Temple's inequality by Wick ordering in two dimensions

(a) A particle in two dimensions has H = −∇² + V with V = x²y² + y⁴/4 + x² (ħ²/2m = 1). E₀ is its lowest energy. Enclose E₀ from the mean and variance of H in a Gaussian.
(b) As in (a), with V = 2x²y² + y⁴/4 + x².

Bounds are rounded outwards (lower ones down, upper ones up), and energy variances are rounded up. Gaps and percentages come from the rounded numbers as printed.

(a) The ground state is unchanged by every reversal of coordinates that keeps V; let E₁ be the next such level. With V₀ = x² + y²,
  V − V₀ = (1/4)(y² − 2)² + x²y² − 1
V₀'s first such excited state is the one that grows as x² times its Gaussian, at 1 + 1 + 2 + 2 = 6, so E₁ ≥ 6 − 1 = 5 = ρ. If E₁ ≥ ρ, then (H − E₀)(H − ρ) ≥ 0, so a state of mean energy η < ρ and variance σ² gives Temple's bounds η − σ²/(ρ − η) ≤ E₀ ≤ η.

If a Gaussian φ² gives x the variance α, the Wick powers :x²: = x² − α, :x³: = x³ − 3αx and :x⁴: = x⁴ − 6αx² + 3α² are orthogonal, with ⟨(:xⁿ:)²⟩ = n!αⁿ. Mixed powers are their products. In them, the constant term of Hφ/φ is η and the rest gives σ².

Take φ = e^(−x²/2 − y²/2), with variances (1/2, 1/2). Then
  Hφ/φ = x²y² + y⁴/4 − y² + 2
    = :x²y²: + (1/4):y⁴: + (1/2):x²: + (1/4):y²: + 31/16
  σ² = (1/4) + (1/4)²(3/2) + (1/2)²(1/2) + (1/4)²(1/2) ≤ 0.5
with 50% of that from :x²y²:. So η = 31/16 and E₀ ≥ 31/16 − 0.5/(5 − 31/16) = 1391/784 > 1.774.

Take φ = e^(−7x²/12 − 7y²/12), with variances (3/7, 3/7). Then
  Hφ/φ = x²y² + y⁴/4 − 13x²/36 − 49y²/36 + 7/3
    = :x²y²: + (1/4):y⁴: + (17/252):x²: − (73/252):y²: + 23/12
  σ² = (324/2401) + (1/4)²(1944/2401) + (17/252)²(18/49) + (73/252)²(18/49) ≤ 0.219
with 62% of that from :x²y²:. So η = 23/12 and E₀ ≥ 23/12 − 0.219/(5 − 23/12) > 1.845.

So 1.845 ≤ E₀ ≤ 1.917, a gap of 3.8% of the zero-point energy. Numerically (uncertified) E₀ ≈ 1.8906. On the same scale the lower bounds 1.774 and 1.845 miss it by 6.2% and 2.4%, and the upper bounds 1.938 and 1.917 by 2.5% and 1.4%.

(b) With V₀ = x² + y²,
  V − V₀ = (1/4)(y² − 2)² + 2x²y² − 1
V₀'s first such excited state is the one that grows as x² times its Gaussian, at 1 + 1 + 2 + 2 = 6, so E₁ ≥ 6 − 1 = 5 = ρ.

Take φ = e^(−x² − y²/2), with variances (1/4, 1/2). Then
  Hφ/φ = 2x²y² + y⁴/4 − 3x² − y² + 3
    = 2:x²y²: + (1/4):y⁴: − 2:x²: + (1/4):y²: + 35/16
  σ² = 2²(1/16) + (1/4)²(3/2) + 2²(1/8) + (1/4)²(1/2) ≤ 0.875
with 57% of that from :x²:. So η = 35/16 and E₀ ≥ 35/16 − 0.875/(5 − 35/16) = 1351/720 > 1.876.

Take φ = e^(−3x²/4 − 5y²/8), with variances (1/3, 2/5). Then
  Hφ/φ = 2x²y² + y⁴/4 − 5x²/4 − 25y²/16 + 11/4
    = 2:x²y²: + (1/4):y⁴: − (9/20):x²: − (71/240):y²: + 419/200
  σ² = 2²(16/225) + (1/4)²(384/625) + (9/20)²(2/9) + (71/240)²(8/25) ≤ 0.396
with 72% of that from :x²y²:. So η = 419/200 and E₀ ≥ 419/200 − 0.396/(5 − 419/200) > 1.958.

So 1.958 ≤ E₀ ≤ 2.095, a gap of 6.7% of the zero-point energy. Numerically (uncertified) E₀ ≈ 2.0507. On the same scale the lower bounds 1.876 and 1.958 miss it by 8.5% and 4.5%, and the upper bounds 2.188 and 2.095 by 6.7% and 2.2%.